Exactly solvable pieces for the spin-5/2 Heisenberg model on a 1/2-depleted face-centred cubic lattice, J = (1/2, 1/2, 1, 3/4)

Spins 5/2 sit on an infinite face-centred cubic lattice with 1/2 of its sites removed. Its 3D cell has four sites (A1, A2, B1, B2), and B1(0,−1,0) is B1 shifted by (0,−1,0) cells. Each cell's twelve bonds form four symmetry classes:
class 1, J₁ = 1/2: A1–B1, A1–B1(0,−1,0), A1–B2, A1–B2(1,0,0), A2–B1, A2–B1(0,−1,0), A2–B2, A2–B2(1,0,0) (making sheets)
class 2, J₂ = 1/2: A1–A2(0,0,−1) (making dimers)
class 3, J₃ = 1: A1–A2 (making dimers)
class 4, J₄ = 3/4: B1–B2, B1–B2(1,1,0) (making chains)
H = Σ J Sᵢ·Sⱼ counts each bond once, with ħ = 1. Bound the ground-state energy per site, e.

Decimal bounds are rounded outwards (lower ones down, upper ones up). Gaps and percentages come from the printed numbers.

Let cₖ be the mean of ⟨S·S⟩ over class k. The classes have 2, 1/4, 1/4 and 1/2 bonds per site, so e = c₁ + (1/8)c₂ + (1/4)c₃ + (3/8)c₄. An operator inequality on a small piece, averaged over its symmetry copies, constrains c₁, c₂, c₃ and c₄ in any state. Minimizing e under such constraints gives a lower bound. A piece's sites are numbered as listed, and a sum of spins shares its letter with its quantum number.

Single bonds allow −35/4 ≤ c₁, c₂, c₃, c₄ ≤ 25/4, so e ≥ −245/16, with the optimum c = (−35/4, −35/4, −35/4, −35/4).

Stars.
(a) On the four-arm star {B1, A1, A2, B2, B2(1,1,0)}, K = S₂+S₃+S₄+S₅ and T = S₁+K give S₁·K = (1/2)T(T+1) − (1/2)K(K+1) − 35/8, with minimum −55/2 at (K, T) = (10, 15/2) (next −25 at (9, 13/2), then −45/2 at (8, 11/2)). Its bonds 1–2, 1–3 (class 1) and 1–4, 1–5 (class 4) give 2c₁ + 2c₄ ≥ −55/2, which the last optimum's −35 violates.
(b) The four-arm star {A1, A2, B1, B2, A2(0,0,−1)} has the levels of (a). Its bonds 1–3, 1–4 (class 1), 1–5 (class 2) and 1–2 (class 3) give 2c₁ + c₂ + c₃ ≥ −55/2, which the last optimum's −35 violates.
(c) The four-arm star {A1, A2, B1, B2, B1(0,−1,0)} has the levels of (a). Its bonds 1–3, 1–4, 1–5 (class 1) and 1–2 (class 3) give 3c₁ + c₃ ≥ −55/2, which the last optimum's −35 violates.
By (a), (b) and (c), e = (3/16)(2c₁ + 2c₄) + (1/8)(2c₁ + c₂ + c₃) + (1/8)(3c₁ + c₃) ≥ −165/32 − 55/16 − 55/16 = −385/32, now at c = (−25/4, −25/4, −35/4, −15/2).

Simplices.
(d) On the tetrahedron {A1, A2, B1, B2}, T = S₁+S₂+S₃+S₄ gives S₁·S₂ + S₁·S₃ + S₁·S₄ + S₂·S₃ + S₂·S₄ + S₃·S₄ = (1/2)T(T+1) − 35/2, with minimum −35/2 at T = 0 (next −33/2 at 1, then −29/2 at 2). Its bonds 1–3, 1–4, 2–3, 2–4 (class 1), 1–2 (class 3) and 3–4 (class 4) give 4c₁ + c₃ + c₄ ≥ −35/2, which the last optimum's −165/4 violates.
The new optimum also rests on a piece of an earlier kind.
(e) On the two-arm star {B1, B2, B2(1,1,0)}, K = S₂+S₃ and T = S₁+K give S₁·K = (1/2)T(T+1) − (1/2)K(K+1) − 35/8, with minimum −15 at (K, T) = (5, 5/2) (next −25/2 at (4, 3/2), then −23/2 at (5, 7/2)). Its two bonds of class 4 give 2c₄ ≥ −15, which the last optimum's −15 just meets.
By c₂ ≥ −35/4, (e) and (d), e = (1/8)c₂ + (1/16)(2c₄) + (1/4)(4c₁ + c₃ + c₄) ≥ −35/32 − 15/16 − 35/8 = −205/32, now at c = (−21/8, −35/4, 1/2, −15/2).

Complete multipartite pieces gain nothing, as c = (−21/8, −35/4, 1/2, −15/2) still satisfies both inequalities kept for these pieces: 2c₁ + c₃ + c₄ ≥ −30, from equal weights on the square {A1, B1, A2, B2} (opposite corners first); and 8c₁ ≥ −55, from equal weights on the complete bipartite graph of 2 + 4 sites {A1, A2, B1, B2, B1(0,−1,0), B2(1,0,0)}.

Pieces with weighted inner bonds.
(f) On the 5-site piece {A1, A2(0,0,−1), A2, B1, B2}, K = S₃+S₄+S₅, L = S₂+K and T = S₁+L give 7S₁·L + 5(S₃·S₄ + S₃·S₅ + S₄·S₅) = (7/2)T(T+1) − (7/2)L(L+1) + (5/2)K(K+1) − 385/4, with minimum −595/4 at (K, L, T) = (5/2, 5, 5/2) and (7/2, 6, 7/2) (next −575/4 at (3/2, 4, 3/2) and (9/2, 7, 9/2)). Its bonds 1–4, 1–5, 3–4, 3–5 (class 1), 1–2 (class 2), 1–3 (class 3) and 4–5 (class 4), counted with their weights, give 24c₁ + 7c₂ + 7c₃ + 5c₄ ≥ −595/4, which the last optimum's −633/4 violates.
(g) The 5-site piece {B1, B2(1,1,0), A1, A2, B2} has the levels of (f). Its bonds 1–3, 1–4, 3–5, 4–5 (class 1), 3–4 (class 3) and 1–2, 1–5 (class 4), counted with their weights, give 24c₁ + 5c₃ + 14c₄ ≥ −595/4, which the last optimum's −331/2 violates.
(h) On the 7-site piece {B1, A1, A2, B2, A1(0,1,0), A2(0,1,0), B2(1,1,0)}, K = S₂+S₃+S₄, L = S₅+S₆+S₇, M = K+L and T = S₁+M give 7S₁·M + 5(S₅·S₆ + S₅·S₇ + S₆·S₇) + 5(S₂·S₃ + S₂·S₄ + S₃·S₄) = (7/2)T(T+1) − (7/2)M(M+1) + (5/2)L(L+1) + (5/2)K(K+1) − 1295/8, with minimum −385/2 at (K, L, M, T) = (5/2, 5/2, 5, 5/2), (5/2, 7/2, 6, 7/2) and (7/2, 7/2, 7, 9/2) (next −375/2), up to swapping like groups of sites. Its eight class-1, two class-3 and two class-4 bonds, counted with their weights, give 48c₁ + 10c₃ + 14c₄ ≥ −385/2, which the last optimum's −226 violates.
The new optimum also rests on a piece of an earlier kind.
(i) The two-arm star {A1, A2, A2(0,0,−1)} has the levels of (e). Its bonds 1–3 (class 2) and 1–2 (class 3) give c₂ + c₃ ≥ −15, which the last optimum's −33/4 satisfies.
By (i), (f), (g) and (h), e = (1/120)(c₂ + c₃) + (1/60)(24c₁ + 7c₂ + 7c₃ + 5c₄) + (1/60)(24c₁ + 5c₃ + 14c₄) + (1/240)(48c₁ + 10c₃ + 14c₄) ≥ −1/8 − 119/48 − 119/48 − 77/96 = −565/96, now at c = (−25/96, −15/2, −15/2, −15/2).

Trial states give upper bounds.
Put A2 and B2 down and A1 and B1 up in every cell. Then 4 of 8, 1 of 1, 1 of 1 and 2 of 2 bonds are antiparallel, so c = (0, −25/4, −25/4, −25/4) and e ≤ −75/16 = −4.6875.
On each antiparallel bond, with i up and j down, now apply exp(−2iθ SˣᵢSʸⱼ), and write s = sin θ, u = cos θ. These gates commute, and a partner of spin S shortens a site's mean spin by u^(2S). Summing 2S over a site's partners gives m = 20. With g = uᵐ⁻¹, a gated bond's ⟨S·S⟩ is multiplied by gᵢgⱼ + s(gᵢ + gⱼ), and any other's by u^(2S) for each partner that its ends don't share:
  c₁ = (25/8)u²⁰ − (25/8)u³⁸ − (25/4)su¹⁹
  c₂ = −(25/4)u³⁸ − (25/2)su¹⁹
  c₃ = −(25/4)u³⁸ − (25/2)su¹⁹
  c₄ = −(25/4)u³⁸ − (25/2)su¹⁹
At s = 0.06, c ≈ (−0.2661, −6.5608, −6.5608, −6.5608) and e ≤ −5.1867.
Or isolate the bond {A1, A2} and the bond {B1, B2}, repeated in every cell. Rotation-averaged ground states make all other bonds vanish. So e ≤ (−35/4 − 105/16)/4 = −245/64 < −3.8281.

Each row keeps the pieces above it, except in the last column. Gaps run from the exact fractions above to the −5.1867 of the gated state, relative to its magnitude.
pieces added | inequalities kept for these pieces (the strongest for each left side) | e ≥ | gap | e ≥ from these and single bonds
single bonds | 8 | −15.3125 | 195% | −15.3125
stars | 18 | −12.0313 | 132% | −12.0313
simplices | 3 | −6.4063 | 24% | −6.5625
complete multipartite pieces | 2 | −6.4063 | 24% | −13.1250
pieces with weighted inner bonds | 654 | −5.8855 | 13% | −5.8929
The last column also rests on:
  for simplices, e = (1/8)c₂ + (1/8)c₄ + (1/4)(4c₁ + c₃ + c₄) ≥ −35/32 − 35/32 − 35/8 = −105/16
  for complete multipartite pieces, e = (1/8)c₂ + (1/8)c₄ + (1/4)(2c₁ + c₃ + c₄) + (1/16)(8c₁) ≥ −35/32 − 35/32 − 15/2 − 55/16 = −105/8
  for pieces with weighted inner bonds, e = (1/168)c₃ + (1/56)(24c₁ + 7c₂ + 7c₃ + 5c₄) + (5/294)(24c₁ + 5c₃ + 14c₄) + (1/294)(48c₁ + 10c₃ + 14c₄) ≥ −5/96 − 85/32 − 425/168 − 55/84 = −165/28
Of the inequalities kept in all rows together, 666 aren't printed above, as no bound in the table needs them.

So −5.8855 ≤ e ≤ −5.1867. The gated state leaves slack 1.8784 in (i), 17.7084 in (f), 17.7084 in (g) and 22.2680 in (h). Multiplied by 1/120, 1/60, 1/60 and 1/240, that is 2%, 42%, 42% and 13% of the gap of 0.6988 (99% in all, owing to rounding). With e ≤ −5.1867, single bonds and the lettered inequalities force −4.113 ≤ c₁ ≤ 0.595; c₂ ≤ −1.493; −7.500 ≤ c₄ ≤ −1.568.

Varying J₂ alone also uses:
  4c₁ + c₂ + c₃ + c₄ ≥ −95/4, from weights 1 (1–2, 1–3, 1–4, 1–5, 3–4, 3–5, 4–5) on the 5-site piece {A1, A2(0,0,−1), A2, B1, B2}
The bound is then a broken line:
J₂ | optimal c | e ≥
0 to 1/6 | (0, −25/4, −35/4, −15/2) | −5 − (25/16)J₂
1/6 to 7/12 | (−25/96, −15/2, −15/2, −15/2) | −475/96 − (15/8)J₂
7/12 to 1 | (−5/8, −8, −23/4, −15/2) | −39/8 − 2J₂
1 to 2 | (−5/4, −35/4, −5/2, −15/2) | −75/16 − (35/16)J₂